Two equal rooms joined by three doors

The hard box 0 < x < 14, 0 < y < 9 has a thin hard wall at x = 7, open for 0 < y < 1, 2 < y < 4 and 8 < y < 9. Bound the lowest levels of the continuum −∇².

Bounds, including those on the lowest level's shift, are rounded outwards (lower ones down, upper ones up). Gaps and the shift come from the printed numbers.

Without the wall, the first levels are 277π²/15876 = 0.1722 and 130π²/3969 = 0.32327. With the doors shut, the first is 130π²/3969 = 0.32327. At energy E, the mode sin qy with q = mπ/9 has κ = √(q² − E), and with unit value at the wall and zero at both ends, its slope drops there by D = 2κ coth 7κ.

Weinstein's method lowers the levels by relaxing ψ = 0 on the wall to the single condition ∫gψ dy = 0. Take g = 3 on (1, 1.25), 3 on (1.25, 1.75), 8 on (1.75, 2), 12 on (4, 4.25) and 3 on (4.25, 7.75), so that G = ∫g sin qy dy = [3 cos(q) + 5 cos(7q/4) − 8 cos(2q) + 12 cos(4q) − 9 cos(17q/4) − 3 cos(31q/4)]/q. At E = 0.303:

m | κ | D | G | G²/D ≤
1 | 0.42562i | −5.200 | 13.765 | −36.43
2 | 0.4294 | 0.8630 | −2.467 | 7.06
3 | 0.8909 | 1.782 | 1.253 | 0.89
4 | 1.283 | 2.566 | 3.9137 | 5.97
5 | 1.6563 | 3.313 | 3.257 | 3.21
6 | 2.021 | 4.042 | 1.223 | 0.38
7 | 2.3807 | 4.761 | −6.099 | 7.82
8 | 2.7377 | 5.475 | −3.606 | 2.38
9 | 3.093 | 6.186 | −1.257 | 0.26
10 | 3.447 | 6.894 | 1.396 | 0.29

The later terms add at most 7.20, for a total of at most −0.97. A negative total means that the constraint removes the one level below E, so λ₁ ≥ 0.303. From above, let ψ solve −∇²ψ = Eψ in each room. Across the doors it is piecewise linear, with 0 at the ends and 1 at 0.5, 5 at 2.5, 6 at 3, 6 at 3.5 and 1 at 8.5. Its transform is F = [4 sin(q/2) − 2 sin(q) − 10 sin(2q) + 8 sin(5q/2) + 2 sin(3q) + 12 sin(7q/2) − 12 sin(4q) − 2 sin(8q) + 4 sin(17q/2)]/q². At E = 0.309:

m | κ | D | F | F²D ≤
1 | 0.432612i | −7.603 | 7.487 | −426.1
2 | 0.42236 | 0.8493 | 6.918 | 40.7
3 | 0.8875 | 1.775 | 0.244 | 0.2
4 | 1.281 | 2.562 | −6.151 | 97.0
5 | 1.6544 | 3.309 | −4.411 | 64.4
6 | 2.0193 | 4.039 | 0.395 | 0.7
7 | 2.3794 | 4.759 | 4.762 | 108.0
8 | 2.7366 | 5.473 | 2.695 | 39.8
9 | 3.092 | 6.184 | 0.405 | 1.1
10 | 3.446 | 6.892 | −1.554 | 16.7

The later terms add at most 52.1, for a total of at most −5.4. This has the sign of ∫|∇ψ|² − Eψ², so λ₁ ≤ 0.309. With several functions of each kind the sums become matrices, whose negative eigenvalues count the levels. The first row below starts afresh, with a constant g on each piece of wall and a single hat function in each door, and later rows subdivide these, most finely near the wall's tips. Levels that the first row already fixes to within 0.05% are left out.

functions g, ψ | λ₁ | λ₃ | λ₅ | λ₁'s gap/shift | time
2, 3 | 0.292 to 0.312 | 0.619 to 0.674 | 0.804 to 0.875 | 119% | 0.1 s
10, 9 | 0.3052 to 0.3075 | 0.6641 to 0.6683 | 0.8494 to 0.8585 | 14% | 0.2 s
20, 19 | 0.30609 to 0.30668 | 0.6660 to 0.6670 | 0.8528 to 0.8552 | 3.5% | 0.3 s
40, 43 | 0.306353 to 0.306406 | 0.6664 to 0.6666 | 0.8538 to 0.8541 | 0.31% | 0.7 s

The shift of λ₁ from the shut room is 0.01686 to 0.01692, and the table divides by the first. This shift is also the splitting from the lowest odd state, since that ignores the doors.